A sum of squares for the XXZ model on two triangles that share a side

Each site has a spin ½ with Pauli matrices X, Y, Z, and a string is a product of these. Enclose the lowest eigenvalue E₀ of
  (a) H = 2X₁X₂ + 2Y₁Y₂ + 2X₁X₃ + 2Y₁Y₃ + 2X₂X₃ + 2Y₂Y₃ + 2X₂X₄ + 2Y₂Y₄ + 2X₃X₄ + 2Y₃Y₄ − Z₁Z₂ − Z₁Z₃ − Z₂Z₃ − Z₂Z₄ − Z₃Z₄
  (b) H = −2X₁X₂ − 2Y₁Y₂ − 2X₁X₃ − 2Y₁Y₃ − 2X₂X₃ − 2Y₂Y₃ − 2X₂X₄ − 2Y₂Y₄ − 2X₃X₄ − 2Y₃Y₄ − Z₁Z₂ − Z₁Z₃ − 2Z₂Z₃ − Z₂Z₄ − Z₃Z₄

Bounds are rounded outwards (lower ones down, upper ones up). Unless stated otherwise, percentages come from the rounded numbers as printed.

(a) Giving each term its own lowest eigenvalue, E₀ ≥ −25. The aim is to write the energy as a constant plus squares A†A, whose means cannot be negative. H is unchanged by the site permutations (1 4) and (2 3). Average the ground state over the group that these generate, and write ≃ between operators that then have equal means. Then H ≃ 8X₁X₂ + 8Y₁Y₂ + 2X₂X₃ + 2Y₂Y₃ − 4Z₁Z₂ − Z₂Z₃. In A†A, two strings with real coefficients leave a cross term only if they commute, and a relative factor i reverses that. Take
  A₁ = 2 + 2X₁X₂ + 3X₁X₃ + 4X₂X₃ − 3Z₂Z₃ + 6iY₁X₂Z₃ + 3iZ₁X₂Y₃
    A₁†A₁ = 87 + 32X₁X₂ + 64X₁X₃ + 28X₂X₃ − 12Z₂Z₃ − 48Z₁Z₃ + 60Y₁Y₃ + 24Y₂Y₃ + 36Y₁Y₂ ≃ 87 + 96X₁X₂ + 28X₂X₃ − 12Z₂Z₃ − 48Z₁Z₂ + 96Y₁Y₂ + 24Y₂Y₃
Let W = A₁†A₁, and compare it with the energy term by term:
operator | coefficient in W | in 12H
X₁X₂ | 96 | 96
Y₁Y₂ | 96 | 96
X₂X₃ | 28 | 24
Y₂Y₃ | 24 | 24
Z₁Z₂ | −48 | −48
Z₂Z₃ | −12 | −12
1 | 87 | 0
So 12H ≃ W − 87 − 4X₂X₃. As ⟨W⟩ ≥ 0 and no string's mean exceeds 1 in size, E₀ ≥ (−87 − 4)/12 = −91/12 ≥ −7.5834.

For an upper bound, start from the state with X₁X₂ = Y₁Y₂ = X₃X₄ = Y₃Y₄ = −1. With c = cos θ and s = sin θ, U = exp(iθG/2) has U†PU = cP + i·sPG if P anticommutes with G. Apply U in turn for
  G = X₂Y₃Z₄, c₁ = 21/29, s₁ = 20/29
  G = Y₁Z₃X₄, c₂ = 21/29, s₂ = −20/29
Only products of the fixed strings have nonzero means in the starting state, so ⟨X₁X₂⟩ = ⟨X₃X₄⟩ = −c₂ = −21/29, ⟨Y₁Y₂⟩ = ⟨Y₃Y₄⟩ = −c₁ = −21/29, ⟨X₁X₃⟩ = ⟨X₂X₄⟩ = −s₁ = −20/29, ⟨Y₁Y₃⟩ = ⟨Y₂Y₄⟩ = s₂ = −20/29, ⟨X₂X₃⟩ = s₁c₂ = 420/841, ⟨Y₂Y₃⟩ = −c₁s₂ = 420/841, ⟨Z₁Z₂⟩ = ⟨Z₃Z₄⟩ = −c₁c₂ = −441/841, ⟨Z₁Z₃⟩ = ⟨Z₂Z₄⟩ = s₁s₂ = −400/841, ⟨Z₂Z₃⟩ = 0. This gives ⟨H⟩ = 2·(−21/29) + 2·(−21/29) + 2·(−20/29) + 2·(−20/29) + 2·(420/841) + 2·(420/841) + 2·(−20/29) + 2·(−20/29) + 2·(−21/29) + 2·(−21/29) + 441/841 + 400/841 + 400/841 + 441/841 = −6150/841 ≤ −7.3127.

Hence −7.5834 ≤ E₀ ≤ −7.3127, a gap of 3.7% of the trial energy's depth below the spectrum's mean (at 0). Numerically (uncertified) E₀ ≈ −7.3578, so the lower bound has 83% of the slack.

(b) Term by term, E₀ ≥ −26. Average as before. Then H ≃ −8X₁X₂ − 8Y₁Y₂ − 2X₂X₃ − 2Y₂Y₃ − 4Z₁Z₂ − 2Z₂Z₃. Take
  A₁ = 4Y₂ − 4Y₄ + iX₂Z₃ + 2iZ₂X₄ − 2iZ₃X₄ − 2iX₂Z₄
    A₁†A₁ = 45 − 40Y₂Y₄ − 36X₂X₄ − 32Z₂Z₄ + 12Z₃Z₄ ≃ 45 − 40Y₁Y₂ − 36X₁X₂ − 20Z₁Z₂
  A₂ = Z₂ − Z₃ − iY₂X₃ + iX₂Y₃
    A₂†A₂ = 4 − 4Z₂Z₃ − 4X₂X₃ − 4Y₂Y₃
Let W = 2A₁†A₁ + 5A₂†A₂:
operator | in W | in 10H
X₁X₂ | 2·(−36) = −72 | −80
Y₁Y₂ | 2·(−40) = −80 | −80
X₂X₃ | 5·(−4) = −20 | −20
Y₂Y₃ | 5·(−4) = −20 | −20
Z₁Z₂ | 2·(−20) = −40 | −40
Z₂Z₃ | 5·(−4) = −20 | −20
1 | 2·45 + 5·4 = 110 | 0
So 10H ≃ W − 110 − 8X₁X₂. Thus E₀ ≥ (−110 − 8)/10 = −59/5 = −11.8.

For an upper bound, start from the state with X₁X₂ = Y₁Y₂ = X₃X₄ = Y₃Y₄ = 1. Apply U in turn for
  G = X₂Y₃Z₄, c₁ = 3/5, s₁ = 4/5
  G = Y₁Z₃X₄, c₂ = 4/5, s₂ = −3/5
  G = Y₁X₂Z₄, c₃ = 40/41, s₃ = −9/41
Then ⟨X₁X₂⟩ = ⟨X₃X₄⟩ = c₂c₃ = 32/41, ⟨Y₁Y₂⟩ = ⟨Y₃Y₄⟩ = c₁c₃ + s₁s₂s₃ = 708/1025, ⟨X₁X₃⟩ = ⟨X₂X₄⟩ = s₁c₃ − c₁s₂s₃ = 719/1025, ⟨Y₁Y₃⟩ = ⟨Y₂Y₄⟩ = −s₂ = 3/5, ⟨X₂X₃⟩ = s₁c₂ = 16/25, ⟨Y₂Y₃⟩ = −c₁s₂c₃ − s₁s₃ = 108/205, ⟨Z₁Z₂⟩ = ⟨Z₃Z₄⟩ = −c₁c₂ = −12/25, ⟨Z₁Z₃⟩ = ⟨Z₂Z₄⟩ = s₁s₂c₃ − c₁s₃ = −69/205, ⟨Z₂Z₃⟩ = c₂s₃ = −36/205. This gives ⟨H⟩ = −2·(32/41) − 2·(708/1025) − 2·(719/1025) − 2·(3/5) − 2·(16/25) − 2·(108/205) − 2·(719/1025) − 2·(3/5) − 2·(32/41) − 2·(708/1025) + 12/25 + 69/205 − 2·(−36/205) + 69/205 + 12/25 = −11.44.

Hence −11.8 ≤ E₀ ≤ −11.44, a gap of 3.1% of the trial energy's depth below the spectrum's mean (at 0). Numerically E₀ ≈ −11.4891, so the lower bound has 86% of the slack. Of the unrounded lower bound's slack in the ground state, in shares rounded to add up, the squares in turn hold 22%, 0%, and the leftover terms 78%.